²⁶Al in the p1/2–s1/2–d5/2 shell model with a quadrupole force, spin 5

²⁶Al is modelled as seven protons and seven neutrons outside an inert ¹²C core, in the finite basis of the orbits 0p1/2, 1s1/2 and 0d5/2 at ε = 0, 3.1 and 3.9 MeV. They interact only through the force −0.4 MeV·(r₁r₂/b²)² P₂(cos θ₁₂) between distinct nucleons, for oscillator orbitals of length b. Bound E, the lowest of the 241 levels with spin I = 5 and either parity.

After allowing for any numerical error, bounds are rounded outwards (lower ones down, upper ones up). Gaps come from the printed numbers.

Diagonal elements of the interaction V, in MeV:
p1/2–p1/2, J = 0, 1: 0, 0
p1/2–s1/2, J = 0, 1: 0, 0 (T = 0) and 0, 0 (T = 1)
p1/2–d5/2, J = 2, 3: 0, 0 (T = 0) and 0, 0 (T = 1)
s1/2–s1/2, J = 0, 1: 0, 0
s1/2–d5/2, J = 2, 3: 0.16, −0.80 (T = 0) and −0.16, 0.80 (T = 1)
d5/2–d5/2, J = 0…5: −1.12, −0.74, −0.11, 0.46, 0.56, −0.40
Between J = 0 pairs in p1/2, s1/2, d5/2, V ≈ [0, 0, 0; 0, 0, −1.39; 0, −1.39, −1.12].

Average over all determinants of protons (p1/2)² (s1/2)² (d5/2)³, neutrons (p1/2)² (s1/2)² (d5/2)³. Pair counts times means of the unrounded V, isospin 0 then 1, are 6·(−0.400) + 18·0.400 for s1/2–d5/2 and 5.25·(−0.160) + 9.75·0.224 for d5/2–d5/2, with a mean of 0 for the other 52 pairs. With Σε = 35.8, this centroid, taken without regard to spin, is 41.94.

H is the sum over 91 pairs of V + (ε₁ + ε₂)/13, whose lowest eigenvalues, with their (J, T), are at least −1.495 (0⁺, 1), −0.949 (3⁺, 0), −0.825 (1⁺, 0), −0.372 (2⁺, 1), −0.001 (0⁺, 1) and −0.001 (1⁺, 0). So E ≥ 91·(−1.495) ≥ −136.05. By Yang's bound one pair state holds at most 14·8/(2·20) = 14/5 pairs, so filling the multiplets gives E ≥ (42/5)·(−1.495) + (98/5)·(−0.949) + (42/5)·(−0.825) + 42·(−0.372) + (42/5)·(−0.001) + (21/5)·(−0.001) ≥ −53.73.

Minimizing ⟨H⟩ over two-body density matrices that obey necessary conditions gives a lower bound. Coupled to good angular momentum, the matrix has 30 entries, with ⟨I²⟩ = 30 (which fixes the spin only on average). D, Q and G require ⟨O†O⟩ ≥ 0 for O = aa, a†a† and a†a, and T1 and T2 require ⟨O†O + OO†⟩ ≥ 0 for a†a†a† and a†a†a, in blocks labelled by the rank, parity and isospin of O. Where a row's optimum clearly violates a block not yet imposed, one is named.
conditions | blocks, largest size | E ≥ | gap | violated eigenvalue | time
D | 16, 3 | −91.23 | 2200% | G(0⁺, 1): −9.1 | 30 ms
DQ | 32, 3 | 18.68 | 302% | G(0⁺, 1): −1.4 | 50 ms
DG | 36, 3 | 28.82 | 127% | Q(3⁺, 0): −0.15 | 50 ms
DQG | 52, 3 | 30.75 | 93% | T2(3/2⁺, 1/2): −0.24 | 50 ms
+T1 | 75, 8 | 32.61 | 61% | T2(3/2⁺, 1/2): −0.22 | 0.1 s
+T2 | 102, 24 | 34.86 | 22% | – | 0.3 s
From above, diagonalization in the better parity sector (251 states, 80 ms) gives 36.15. So 34.86 ≤ E ≤ 36.15 MeV, with the lower bound from the +T2 row, whose own certificate isn't printed. Gaps to that upper bound are shares of 5.79 MeV, the trial state's gain below the centroid.

In the trial state, the DQG certificate's squares make up its gap of 5.40 MeV (G 59%, Q 41%). Of its 20 G blocks, these matter most. Listed, from unrounded values, are the lowest eigenvalue at the DQ optimum, the MeV lost if the block is dropped, and its squares' value in the trial state.
block | eigenvalue | loss | value
(0⁺, 1) | −1.45 | 3.9 | 0.001
(1⁺, 1) | −0.19 | 0.49 | 0.72
(1⁺, 0) | −0.47 | 0.27 | 0.26
(3⁺, 1) | −0.33 | 0.26 | 1.24
(3⁺, 0) | 0.03 | 0.19 | 0.77

The orbits' occupations (uncertified), and the number of pairs in the fullest J = 0 isotriplet:
optimum | p1/2 | s1/2 | d5/2 | pairs
DQ | 4.00 | 1.94 | 8.06 | 3.00
DQG | 4.00 | 2.44 | 7.56 | 3.00
+T1 | 4.00 | 2.74 | 7.26 | 3.00
+T2 | 4.00 | 3.01 | 6.99 | 3.00
diagonalization | 4.00 | 2.75 | 7.25 | 3.00

The lowest level of each of these spins, with the same H, has these two lower bounds and upper bound:
I | DQG | +T2 | E ≤
0 | 28.82 | 32.05 | 33.58
1 | 28.88 | 32.09 | 33.96
2 | 29.08 | 32.47 | 34.40
3 | 29.45 | 33.05 | 34.15
4 | 29.99 | 33.84 | 35.07
5 | 30.75 | 34.86 | 36.15
6 | 31.83 | 36.12 | 37.77
These figures can't order I = 1, 2 or 3 against I = 0. Above the I = 0 level, I = 4 lies at 0.26 to 3.02, I = 5 lies at 1.28 to 4.10 and I = 6 lies at 2.54 to 5.72 MeV.